A donor with three different masses

The masses along x, y and z are 1, 5/3 and 4. In effective atomic units H = ½p_x² + 0.3p_y² + 0.125p_z² − 1/r. Enclose E, the lowest level with even parity under x → −x, even parity under y → −y and odd parity under z → −z, in the 3D continuum.

Bounds are rounded outwards (lower ones down, upper ones up). Gaps and percentages come from the printed numbers.

Lowering every inverse mass to 0.25 leaves a Coulomb level with n = 2, so E ≥ −1/(2·0.25·2²) ≥ −0.5000. The kinetic energy contains 0.125(p_x² + p_y² + p_z²) and 0.175(p_x² + p_y²). Each can take part of the charge, as a Coulomb problem in 3 and 2 dimensions with n ≥ 2 and 1/2. Shares in the ratio 1 : 0.0875 give E ≥ −1/2.175 ≥ −0.4598. From above, the trial function r e^(−λr) with nℓ, abs(m) = 2p, 0 has ⟨H⟩ = 0.235λ² − 0.5λ, and λ = 1.1 gives E ≤ −0.2656.

To prove E ≥ ε, show that H − ε has no negative eigenvalue. For a share t of the kinetic energy, write H − ε = [t(p² + λ²)/2 − 1/r] + W. The bracket is diagonal in the Sturmians, which are Coulomb functions with the common exponent λ and ⟨1/r⟩ = 1. Its entries are tλn − 1, with n = radial nodes + ℓ + 1, so only the first few are negative. W is a sum of squares ‖Xψ‖². Projecting each Xψ on a few Sturmians can only lower it, and leaves a finite matrix (Bazley–Fox).

Take t = 0.25, λ = 1.65 and ε = −0.3404, so that W = 0.375p_x² + 0.175p_y² + 0.0000875. Drop the last term, which is positive. Let c₁ to c₈ be ψ's coefficients on (nℓ, abs(m)) = (2p, 0), (3p, 0), (4p, 0), (4f, 2), (4f, 0), (5p, 0), (5f, 2), (5f, 0). The bracket is nonnegative on all others, and on these it gives
  −0.175c₁² + 0.2375c₂² + 0.65c₃² + 0.65c₄² + 0.65c₅² + 1.0625c₆² + 1.0625c₇² + 1.0625c₈².
Projected on n ≤ 4, the term in p_x² adds
  0.2357(c₁ + (3/8)c₂ − (√10/10)c₃ − (√6/2)c₄ + (3√10/10)c₅ − (3√5/40)c₆ − (√3/4)c₇ + (3√5/20)c₈)²
  + 0.2320(c₂ − (√5/5)c₆ − (2√3/3)c₇ + (2√5/5)c₈)².
The term in p_y² adds
  0.1100(c₁ + (3/8)c₂ − (√10/10)c₃ + (√6/2)c₄ + (3√10/10)c₅ − (3√5/40)c₆ + (√3/4)c₇ + (3√5/20)c₈)²
  + 0.1083(c₂ − (√5/5)c₆ + (2√3/3)c₇ + (2√5/5)c₈)².
The sum has the diagonal 0.171, 0.626, 0.685, 1.17, 0.961, 1.14, 1.58, 1.37. Eliminating c₈ down to c₁ gives the pivots 1.37, 1.57, 1.12, 0.950, 1.13, 0.672, 0.504, 0.030. With no negative pivots, E ≥ −0.3404.

Now every square is projected on n ≤ N + 1 and ℓ ≤ max ℓ + 1. The upper bound is Rayleigh–Ritz's on n ≤ N, with its own λ, and both are checked in interval arithmetic.
N | max ℓ | functions | λ | t | lower | upper | gap/binding | seconds, given λ
2 | 1 | 1 | 1.6 | 0.25 | −0.329 | −0.265 | 0.21 | 0.07
3 | 2 | 2 | 1.6 | 0.24 | −0.325 | −0.265 | 0.20 | 0.07
4 | 3 | 5 | 1.8 | 0.18 | −0.3037 | −0.2951 | 0.029 | 0.08
6 | 5 | 14 | 2 | 0.149 | −0.29984 | −0.29867 | 0.0039 | 0.08
8 | 7 | 30 | 2 | 0.14 | −0.29938 | −0.299142 | 8.0e-4 | 0.09
11 | 10 | 70 | 2.5 | 0.095 | −0.299244 | −0.299206 | 1.3e-4 | 0.1
15 | 11 | 154 | 3 | 0.066 | −0.2992218 | −0.29921779 | 1.3e-5 | 0.2
21 | 13 | 336 | 3 | 0.066 | −0.29921902 | −0.299218625 | 1.3e-6 | 0.5
29 | 16 | 672 | 4 | 0.037 | −0.299218705 | −0.299218675 | 1.0e-7 | 2
The binding energy obeys 0.299218675 ≤ −E ≤ 0.299218705, and relative gaps use its lower end. The earlier lower bounds fall short of the best upper one by 67% (heaviest mass), 54% (split charge) and 14% (the worked projection).

At N = 15 and ε = −0.2992218, W = 0.467p_x² + 0.267p_y² + 0.092p_z² + 0.0022218. Without the term in p_x², the bound is −0.51; without p_y², the bound is −0.44; without p_z², the bound is −0.55.

Keeping only the lowest angular momenta, at N = 15 and the same λ, with t searched afresh:
max ℓ | its weight in ψ at N = 29 (uncertified) | lower | upper
1 | 0.92357 | −0.353 | −0.265
3 | 0.07144 | −0.3028 | −0.2958
5 | 0.00465 | −0.29948 | −0.29891
7 | 3.1e-4 | −0.299241 | −0.299192
9 | 2.1e-5 | −0.2992232 | −0.2992158

The best Ritz function's moments (uncertified), with the first trial's in brackets, are ⟨1/r⟩ ≈ 0.598 (0.550), ⟨x²⟩ ≈ 1.91 (1.24), ⟨y²⟩ ≈ 1.34 (1.24), ⟨z²⟩ ≈ 2.20 (3.72), ⟨p_x²⟩ ≈ 0.162 (0.242), ⟨p_y²⟩ ≈ 0.228 (0.242) and ⟨p_z²⟩ ≈ 1.20 (0.726).

Varying the mass along z:
mass along z | binding at least | at most
1.2 | 0.15370 | 0.15372
2.8 | 0.24889 | 0.24890
4 | 0.29921 | 0.29922
5.6 | 0.35239 | 0.35241

The sector's lowest level of H + gp_z² is concave in g, and its slope is the mean ⟨p_z²⟩. So the chords between lower bounds at ±g and E ≤ −0.299218675 enclose that mean.
g | lower at g | lower at −g | mean ≥ | ≤
0.04 | −0.259507916 | −0.360629423 | 0.99 | 1.54
0.004 | −0.294523393 | −0.304117730 | 1.173 | 1.225
0.0004 | −0.298740247 | −0.299699198 | 1.1960 | 1.2014